Ground-state bootstrap of coupled anharmonic modes

On the whole of ℝ², with ħ = 1, H = 0.5p_x² + 0.25p_y² + V and
  V = x² + x⁴ + y² + 0.25y⁴ − 0.1x²y − 0.5x²y².
Bound the ground energy E₀ on both sides.

Bounds, including derived ones, are rounded outwards (lower ones down, upper ones up). Widths, growth factors and percentages come from the printed numbers, and keep two significant digits.

The ground state is invariant under x → −x. The partial derivatives of V are
  V_x = 4x³ − xy² − 0.2xy + 2x
  V_y = −x²y + y³ − 0.1x² + 2y
Stationarity, ⟨[H, O]⟩ = 0, gives
  O = xp_x: ⟨p_x²⟩ = 4⟨x⁴⟩ − ⟨x²y²⟩ − 0.2⟨x²y⟩ + 2⟨x²⟩
  O = yp_y: ⟨p_y²⟩ = −2⟨x²y²⟩ + 2⟨y⁴⟩ − 0.2⟨x²y⟩ + 4⟨y²⟩
  O = p_y: −⟨x²y⟩ + ⟨y³⟩ − 0.1⟨x²⟩ + 2⟨y⟩ = 0
So E₀ = ⟨ε⟩, with ε = 3x⁴ − 1.5x²y² + 0.75y⁴ − 0.25x²y + 2x² + 2y².

Every state has ⟨O†O⟩ ≥ 0, and the ground state also has ⟨O†[H, O]⟩ ≥ 0, as O cannot lower its energy. For O = ∂_x + W, with a polynomial W, these are ⟨P⟩ ≥ 0 and ⟨N⟩ ≥ 0, where
  P = xV_x + W² − W_x, N = ½V_xx − 2WV_x + 0.5W_x² + 0.25W_y², and likewise in the other variables, with their own ⟨p²⟩ from above as the first term of P.

From below:
  O = ∂_x + 1.7x: P₁ = 4x⁴ − x²y² − 0.2x²y + 4.89x² − 1.7
  O = ∂_y + 2y − 0.1x²: P₂ = 0.01x⁴ − 2x²y² + 2y⁴ − 0.6x²y + 8y² − 2
  ε − 0.5P₁ − 0.25P₂ = 0.9975x⁴ − 0.5x²y² + 0.25y⁴ − 0.445x² + 1.35
This equals 1.28 + vᵀGv, where the positive pivots of G's Gaussian elimination show that it is a sum of squares:
  v = (y², x², 1), G = [0.25, −0.25, 0; −0.25, 0.9975, −0.2225; 0, −0.2225, 0.07], pivots ≈ 0.25, 0.75, 0.0038
Hence E₀ ≥ 1.28.

From above:
  O = ∂_x + 2.5x: N₃ = −20x⁴ + 5x²y² + x²y − 4x² − 0.5y² − 0.1y + 4.125
  O = ∂_y + 2.2y: N₄ = 4.4x²y² − 4.4y⁴ + 0.44x²y − 0.5x² − 7.3y² + 2.21
  −ε − 0.23N₃ − 0.27N₄ + 0.01V_y = 1.6x⁴ − 0.838x²y² + 0.438y⁴ − 0.1088x²y + 0.01y³ − 0.946x² + 0.086y² + 0.043y − 1.54545
This equals −1.72 + vᵀGv:
  v = (y², x², y, 1), G = [0.438, −0.419, 0.005, 0.04; −0.419, 1.6, −0.0544, −0.473; 0.005, −0.0544, 0.006, 0.0215; 0.04, −0.473, 0.0215, 0.17455], pivots ≈ 0.44, 1.2, 0.0039, 0.011
Hence E₀ ≤ 1.72.

Give weight 1 to x and y and weight 2 to each momentum. Both conditions, for all O up to a total weight, and stationarity, for products of two such O, form a semidefinite program in the moments. Its least and greatest ⟨H⟩ bound E₀, and its duals are checked exactly. The width between the bounds is relative to the zero-point energy, E₀ − min V ≈ 1.44.

constraints | free moments | lower | upper | width | seconds
⟨V⟩ with position moments only | 8 | −0.0001 | none | — | 0.01
weight 2, without ⟨O†[H, O]⟩ ≥ 0 | 7 | 1.28 | none | — | 0.02
weight 2 (8 operators) | 10 | 1.28 | 1.71 | 0.30 | 0.03
weight 3 (16 operators) | 20 | 1.43832 | 1.451 | 0.0088 | 0.04
weight 4 (30 operators) | 30 | 1.4391202 | 1.43924 | 8.3×10⁻⁵ | 0.1
weight 5 (50 operators) | 48 | 1.43912298 | 1.43912306 | 5.6×10⁻⁸ | 0.4

Trial states give E₀ ≤ 1.43955 (Hartree product) and E₀ ≤ 1.43912299 (44 oscillator states a variable). The bootstrap's upper bound passes the first at weight 4.

With constraints left out at weight 4, each bound's distance from the opposite end of the best interval, [1.43912298, 1.43912299], grows by the factor in brackets:

restriction | lower | upper
momenta appear in no product | 1.4363 (×1000) | 1.71 (×2300)
no product of two momenta | 1.439092 (×11) | 1.43925 (×1.1)
⟨O†O⟩ only without momenta | 1.16 (×1.0×10⁵) | 1.462 (×200)
⟨O†[H, O]⟩ ≥ 0 only to weight 3, stationarity kept | 1.43832 (×290) | 1.451 (×100)
no O of weight 4 acts on x | 1.43839 (×260) | 1.450 (×93)

The same constraints bound other means. The further columns are uncertified.

mean of | certified at weight 4 | a loose optimum at weight 2, without ⟨O†[H, O]⟩ ≥ 0 | Hartree product state
y | [0.01025, 0.01027] | 0.012 | 0.0099
x² | [0.23863, 0.23884] | 0.2928 | 0.24
y² | [0.22800, 0.22804] | 0.25 | 0.23
x²y² | [0.05597, 0.05603] | 0.074 | 0.054
x⁴ | [0.15918, 0.15934] | 0.08573 | 0.16
p_x² | [1.05770, 1.05797] | 0.85 | 1.06

The loose optimum has ⟨x⁴⟩/⟨x²⟩² = 1.00, as if |x| took a single value, while the true ratio is in [2.790, 2.799]. The variance of y is at least 0.227, so the dipole sum rule makes its polarizability at least 8 × 0.227² ≥ 0.412. A Gaussian with variances 0.23 and 0.23, centred at (0, 0.01), gives E₀ ≤ 1.44704, above the best upper bound by 0.55% of the zero-point energy.